Barta bounds for the 1sσ level of OH⁸⁺ at R = 0.15

An electron in ℝ³ has H = −½Δ − 8/r_A − 1/r_B in atomic units, with A and B fixed 0.15 apart. With ξ = (r_A+r_B)/0.15 and η = (r_B−r_A)/0.15, 1sσ is f(ξ)g(η), where f has no node and g has no node. We enclose its energy E without any integral.

Bounds are rounded outwards (lower ones down, upper ones up). Gaps come from the printed bounds.

The atomic ψ = exp(−8r_A) has Hψ/ψ = −32 − 1/r_B, which has no floor. With both cusps, exp(−8r_A − r_B) has Hψ/ψ = −65/2 − 8cos θ, where AB subtends θ at the electron, so −81/2 ≤ E ≤ −49/2.

For E = −(800/9)p², 2r_Ar_B(H−E) acts on fg as the sum of
X = −(ξ²−1)∂² − 2ξ∂ + p²(ξ²−1) − 1.35ξ and Y = −(1−η²)∂² + 2η∂ + p²(1−η²) − 1.05η.
X's lowest eigenvalue α and Y's lowest β grow with p and cancel at 1sσ, so α + β ≥ 0 at some p proves E ≥ −(800/9)p². By Barta's inequality they lie within the ranges of Xf/f and Yg/g for positive trial functions.

From below, take p = 0.655, t = (ξ−1)/(ξ+1) in [0,1), and f = (ξ+1)^(0.04) e^(−0.655ξ). Then Xf/f has the term (1.31×1.04 − 1.35)ξ ≥ 0.0124, and the rest is −0.0924 − 0.0016t, which runs from −0.0924 at t = 0 to −0.0940 at 1. Adding the ξ term's 0.0124, α ≥ −0.082.
Put g = exp(∫v dη) with v = 0.53 + 0.05η. Then Yg/g = 0.4290 − 1.05η − 0.4290η² − (1−η²)(0.3309 + 0.053η + 0.0025η²) + 2η(0.53 + 0.05η)
= 0.0981 − 0.043η − 0.0006η² + 0.053η³ + 0.0025η⁴,
whose turning and end values are 0.0900 at η = −1, 0.1130 at −0.52, 0.0832 at 0.52 and 0.1100 at 1. So β ≥ 0.083, α + β ≥ 0.001, and E ≥ −(800/9)(0.655)² ≥ −38.14. Here and below, coefficients are shown rounded, but each step and value uses the exact ones.

From above, take p = 0.646, and f = (ξ+1)^(0.04) e^(−0.646ξ). Then Xf/f has the term (1.292×1.04 − 1.35)ξ ≤ −0.00632, and the rest is −0.0917 − 0.0016t, which runs from −0.0917 at t = 0 to −0.0933 at 1. Adding the ξ term's −0.00632, α ≤ −0.098.
Put g = exp(∫v dη) with v = 0.54 + 0.03η. Then Yg/g = 0.4173 − 1.05η − 0.4173η² − (1−η²)(0.3216 + 0.0324η + 0.0009η²) + 2η(0.54 + 0.03η)
= 0.0957 − 0.0024η − 0.0366η² + 0.0324η³ + 0.0009η⁴,
whose turning and end values are 0.0300 at η = −1, 0.0958 at −0.03, 0.0873 at 0.76 and 0.0900 at 1. So β ≤ 0.096, α + β ≤ −0.002, and E ≤ −(800/9)(0.646)² ≤ −37.09.

At p = 0.655, β's floor 0.083 becomes −0.95 without the coefficient 0.53 and −0.01 without the coefficient 0.05. Without (ξ+1)^(0.04), Xf/f would fall like −0.04ξ and give no bound.

Tuning p and the polynomials in the two exponents, of the listed degrees in t and η, gives these bounds on E. It starts from a fit to the finite-difference results below. The slack is how far the floors lie under α and β at the true p.
degrees | lower | upper | gap/(−E) | slack under α, β | time
0, 0 | −105 | −16 | 237% | 0.001, 1 | 2 ms
0, 1 | −40.6 | −36.8 | 10% | 0.001, 0.09 | 20 ms
1, 2 | −37.77 | −37.34 | 1.1% | 6×10⁻⁵, 0.01 | 60 ms
1, 3 | −37.530 | −37.480 | 0.13% | 6×10⁻⁵, 0.001 | 40 ms
2, 4 | −37.5003 | −37.4972 | 0.0083% | 3×10⁻⁶, 6×10⁻⁵ | 70 ms
3, 6 | −37.498701 | −37.498650 | 0.00014% | <10⁻⁶, <10⁻⁶ | 0.1 s

Finite differences, uncertified, give E ≈ −37.4987 and α = −β ≈ −0.09060. At degree 2, the best Yg/g touches its floor at −1.00 (weight 0.17) and 0.58 (weight 0.83), the weights being the Lagrange multipliers of the search for the highest floor. As a distribution these have ⟨η⟩ = 0.31 and ⟨η²⟩ = 0.45, against the true 0.34 and 0.38.